CN¹²⁺ at a bond length of 2, lowest δ state: a moment bootstrap for the energy, and which identities to add

An electron moves around two fixed nuclei on the z axis: A, of charge 7, at z = −1, and B, of charge 6, at z = 1. Its distances are a from A and b from B. E is the lowest level with angular momentum 2 about the z axis. In atomic units, without the constant Coulomb energy between A and B,
  H = −∇²/2 + V, with V = −7/a − 6/b.
A large variational calculation gives E ≈ −5.60407 (computed), and the continuum for this symmetry starts at 0. The task is to prove a lower bound without a basis set.

Use the prolate spheroidal coordinates λ = (a + b)/2 and μ = (a − b)/2, and let p = λ² − μ², so that λ ≥ 1, −1 ≤ μ ≤ 1 and V = μ/p − 13λ/p. The lowest state is unique and has no nodes beyond those that its symmetry forces, so it is χ times a function of λ and μ, where χ = (x + iy)². As ∇²χ = 0, ∇²(χf) = χΔf, where Δf = ∇²f + 2∇χ·∇f/χ. Then
  |∇λ|² = (λ² − 1)/p, |∇μ|² = (1 − μ²)/p, ∇λ·∇μ = 0, Δλ = 6λ/p, Δμ = −6μ/p.

Let ψ be the lowest state, ⟨X⟩ the mean of X with weight |ψ|², and g = ∇ ln(ψ/χ). For any function f, ⟨f(H − E)⟩ = 0, which after integrating by parts reads
  ⟨f|g|²/2 + f(V − E) − Δf/4⟩ = 0.
For any vector field Y, integrating by parts gives
  ⟨Y·g + div Y/2⟩ = 0,
where div includes the weight |χ|², so that div(h∇v) = ∇h·∇v + hΔv. Here Y and ∇f must stay bounded near the charges, have no jumps, and grow at most like a power, so that no boundary term is left. The bootstrap keeps a few of these identities, forgets that they come from a wave function, and allows any probability distribution of the configuration and of g that satisfies them. The bound is the lowest energy of any allowed distribution. An identity that this distribution already satisfies can't improve it alone. One that it violates may not either, if other distributions tie with it. To prove a bound, add the identities with multipliers, so that f and Y become sums. Completing the square in g gives
  ⟨f(V − E) − Δf/4 + div Y/2 − |Y|²/(2f)⟩ ≤ 0, provided that f ≥ 0.
So if the function in these brackets is nowhere negative with E₀ in place of E, then (E − E₀)⟨f⟩ ≥ 0, and E ≥ E₀. “Proved” means that this was verified rigorously for all configurations by Bernstein subdivision. Proved bounds are rounded down, and the gaps and their percentages come from the bounds and E as printed. Limits are for ε → 0⁺, and a vanishing probability can still add to a mean that is large there. The distributions are rounded, so they meet even the kept identities only to within about 3% of their terms.

Each round scans a list of 19 simple identities for single additions, taking each f with its matching Y. It also looks for groups, by adding all the identities up to some degree and, if they gain, dropping the least useful in turn. It sets aside additions that gain too little, are numerically doubtful, or would bring more than 6 new identities or 17 in all. Of the rest it keeps the one with the largest estimate of ln(old gap/new gap)/(n + 1), even if another has a better bound. Here n is the number of identities added, and the gap is to the computed E. Any other additions shown are picked afterwards, and only if their bounds are worse and don't nearly tie. The tests on the distributions also come afterwards, and play no part in the choice.

Start with (1) and (2):
  (1) f = 1: ⟨|g|²⟩/2 + ⟨μ/p⟩ − 13⟨λ/p⟩ − E = 0.
  (2) Y = ∇λ: ⟨∇λ·g⟩ + 3⟨λ/p⟩ = 0.
With f = 1 and Y = 4.67∇λ, E ≥ −11 is proved, which leaves a gap of 5.4 to the computed E.
The allowed distribution with the lowest energy is about this one (computed), which no wave function has:
  probability 1 at λ = 1/ε + 1, μ = 0 (far away, in the midplane), with g = −4.67∇λ
  probability 3.1ε at λ = 1, μ = ε − 1 (at A), with g = −4.67∇λ

Round 1. Some of the candidate identities, tested on this distribution with E = −11:
  (3) Y = ∇μ: ⟨∇μ·g⟩ − 3⟨μ/p⟩ = 0.
    Here the left side is 0 + 4.65 ≈ 4.65.
  (4) Y = μ²∇λ: ⟨μ²∇λ·g⟩ + 3⟨λμ²/p⟩ = 0.
    Here the left side is 0 + 4.65 ≈ 4.65.
  (5) Y = μ∇λ: ⟨μ∇λ·g⟩ + 3⟨λμ/p⟩ = 0.
    Here the left side is 0 − 4.65 ≈ −4.65.
  (6) Y = λμ∇μ: ⟨λμ∇μ·g⟩ + ⟨λ/p⟩/2 − 7⟨λμ²/p⟩/2 = 0.
    Here the left side is 0 + 0.78 − 5.43 ≈ −4.65.
  (7) f = μ²: ⟨μ²|g|²⟩/2 − ⟨1/p⟩/2 + 7⟨μ²/p⟩/2 − 13⟨λμ²/p⟩ + ⟨μ³/p⟩ − E⟨μ²⟩ = 0.
    Here the left side is 0 − 0.8 + 5.4 − 20.2 − 1.6 + 0 ≈ −17.2.
Adding identities to those kept so far would give (computed):
  (3): E ≥ −9.4
  (4): no gain (meaning under about 1% of what is left to gain)
  (5): no gain
  (6): E ≥ −5.9
  (4) and (7): E ≥ −7.7
Keep (6). With f = 1 and Y = 3.02∇λ − 1.7λμ∇μ, E ≥ −5.9 is proved, which leaves a gap of 0.30.
The allowed distribution with the lowest energy is about this one (computed), which no wave function has:
  probability 0.97 at λ = 1.75, μ = −0.38 (1.4 from A), with g = −3.02∇λ − 1.13∇μ
  probability 0.03 at λ = 1, μ = −0.86 (between A and B, 0.14 from A), with g = −3.02∇λ − 1.46∇μ

Round 2. Some of the candidate identities, tested on this distribution with E = −5.9:
  (8) f = λ: ⟨λ|g|²⟩/2 − 3⟨λ/p⟩/2 − 13⟨λ²/p⟩ + ⟨λμ/p⟩ − E⟨λ⟩ = 0.
    Here the left side is 5.8 − 1.0 − 14.7 − 0.3 + 10.2 ≈ 0.0.
  (9) Y = λ∇λ: ⟨λ∇λ·g⟩ + 7⟨λ²/p⟩/2 − ⟨1/p⟩/2 = 0.
    Here the left side is −3.62 + 3.97 − 0.22 ≈ 0.13.
  (10) Y = λ∇μ: ⟨λ∇μ·g⟩ − 3⟨λμ/p⟩ = 0.
    Here the left side is −0.606 + 0.960 ≈ 0.354.
  (3) as above.
    Here the left side is −0.365 + 0.676 ≈ 0.311.
  (11) f = μ: ⟨μ|g|²⟩/2 + 3⟨μ/p⟩/2 − 13⟨λμ/p⟩ + ⟨μ²/p⟩ − E⟨μ⟩ = 0.
    Here the left side is −1.28 − 0.34 + 4.16 + 0.13 − 2.33 ≈ 0.34.
  (5) as above.
    Here the left side is 0.787 − 0.960 ≈ −0.173.
Adding identities to those kept so far would give (computed):
  (8), (9) and (10): E ≥ −5.698
  (3): E ≥ −5.794
  (5) and (11): E ≥ −5.826
  (5): E ≥ −5.867
Keep (8), (9) and (10). Leaving one of them out would give, for example (computed):
  (8) and (9) alone: E ≥ −5.836
  (8) and (10) alone: E ≥ −5.799
With f = 1 + 3.34λ and Y = (3.04 + 11λ)∇λ + (2λ − 7.1λμ)∇μ, E ≥ −5.699 is proved, which leaves a gap of 0.095.
The allowed distribution with the lowest energy is about this one (computed), which no wave function has:
  probability 0.931 at λ = 1.74, μ = −0.45 (1.3 from A), with g = −3.26∇λ − 1.33∇μ
  probability 0.043 at λ = 1, μ = −0.55 (between A and B, 0.45 from A), with g = −3.24∇λ − 1.36∇μ
  probability 0.026 at λ = 1, μ = 0.84 (between A and B, 0.16 from B), with g = −3.24∇λ + 0.91∇μ

Round 3. Some of the candidate identities, tested on this distribution with E = −5.699:
  (4) as above.
    Here the left side is −0.441 + 0.591 ≈ 0.150.
  (7) as above.
    Here the left side is 0.79 − 0.24 + 0.52 − 2.56 + 0.01 + 1.25 ≈ −0.23.
  (3) as above.
    Here the left side is −0.384 + 0.324 ≈ −0.060.
  (11) as above.
    Here the left side is −1.72 − 0.16 + 2.83 + 0.15 − 2.40 ≈ −1.30.
  (5) as above.
    Here the left side is 0.980 − 0.653 ≈ 0.327.
Adding identities to those kept so far would give (computed):
  (4) and (7): E ≥ −5.662
  (3): E ≥ −5.693
  (5) and (11): E ≥ −5.667
Keep (4) and (7). Leaving one of them out would give, for example (computed):
  (4) alone: E ≥ −5.683
  (7) alone: E ≥ −5.691
With f = 1 + 2.09λ + 0.85μ² and Y = (2.67 + 7λ + 3μ²)∇λ + (1.3λ − 4.62λμ)∇μ, E ≥ −5.665 is proved, which leaves a gap of 0.061.
The allowed distribution with the lowest energy is about this one (computed), which no wave function has:
  probability 0.899 at λ = 1.61, μ = −0.38 (1.2 from A), with g = −3.2∇λ − 1.1∇μ
  probability 0.074 at λ = 2.8, μ = 0.965 (1.8 from B), with g = −3.28∇λ + 1.16∇μ
  probability 0.027 at λ = 1, μ = −0.3 (between A and B, 0.70 from A), with g = −3.14∇λ − 0.85∇μ
  probability 0.061ε at λ = 1 + ε, μ = 1 (at B), with g = −3.22∇λ + 0.84∇μ
  probability 0.036ε at λ = 1, μ = ε − 1 (at A), with g = −3.22∇λ − 1.5∇μ

Round 4. Some of the candidate identities, tested on this distribution with E = −5.665:
  (12) f = μ³: ⟨μ³|g|²⟩/2 − 3⟨μ/p⟩/2 + 6⟨μ³/p⟩ − 13⟨λμ³/p⟩ + ⟨μ⁴/p⟩ − E⟨μ³⟩ = 0.
    Here the left side is 0.180 + 0.188 + 0.007 − 0.081 + 0.066 + 0.093 ≈ 0.453.
  (13) Y = μ³∇λ: ⟨μ³∇λ·g⟩ + 3⟨λμ³/p⟩ = 0.
    Here the left side is −0.113 + 0.019 ≈ −0.094.
  (3) as above.
    Here the left side is −0.368 + 0.377 ≈ 0.009.
Adding identities to those kept so far would give (computed):
  (12) and (13): E ≥ −5.644
  (3): no gain
Keep (12) and (13). Leaving one of them out would give, for example (computed):
  (12) alone: E ≥ −5.660
  (13) alone: E ≥ −5.661
With f = 1 + 1.44λ + 0.76μ² + 0.7μ³ and Y = (2.734 + 4.8λ + 2.7μ² + 2μ³)∇λ + (1.1λ − 3.5λμ)∇μ, E ≥ −5.645 is proved, which leaves a gap of 0.041.
The allowed distribution with the lowest energy is about this one (computed), which no wave function has:
  probability 0.692 at λ = 1.75, μ = −0.47 (1.3 from A), with g = −3.19∇λ − 1.33∇μ
  probability 0.25 at λ = 1.35, μ = 0.07 (1.3 from B), with g = −3.13∇λ − 0.39∇μ
  probability 0.036 at λ = 1.53, μ = 1 (on the axis, 0.53 from B), with g = −3.17∇λ + 0.79∇μ
  probability 0.015 at λ = 1, μ = −0.8 (between A and B, 0.20 from A), with g = −3.21∇λ − 1.52∇μ
  probability 0.007 at λ = 9, μ = −1 (on the axis, 8.0 from A), with g = −3.33∇λ − 2.95∇μ

Round 5. Some of the candidate identities, tested on this distribution with E = −5.645:
  (3) as above.
    Here the left side is −0.329 + 0.334 ≈ 0.005.
  (11) as above.
    Here the left side is −1.11 − 0.17 + 2.34 + 0.11 − 1.64 ≈ −0.47.
  (5) as above.
    Here the left side is 0.637 − 0.541 ≈ 0.096.
Adding identities to those kept so far would give (computed):
  (3): no gain
  (5) and (11): E ≥ −5.633
Keep (5) and (11). Leaving one of them out would give, for example (computed):
  (5) alone: E ≥ −5.641
  (11) alone: E ≥ −5.638
With f = 1 + 1.717λ − 0.31μ + 0.68μ² + 0.33μ³ and Y = (2.691 + 5.72λ − 0.8μ + 2.5μ² + 0.6μ³)∇λ + (1.2λ − 4λμ)∇μ, E ≥ −5.634 is proved, which leaves a gap of 0.030.
One more round was tried, but did not end in a better proved bound.

With 12 identities, the gap is 0.55% of the first one, and 0.53% of the binding energy.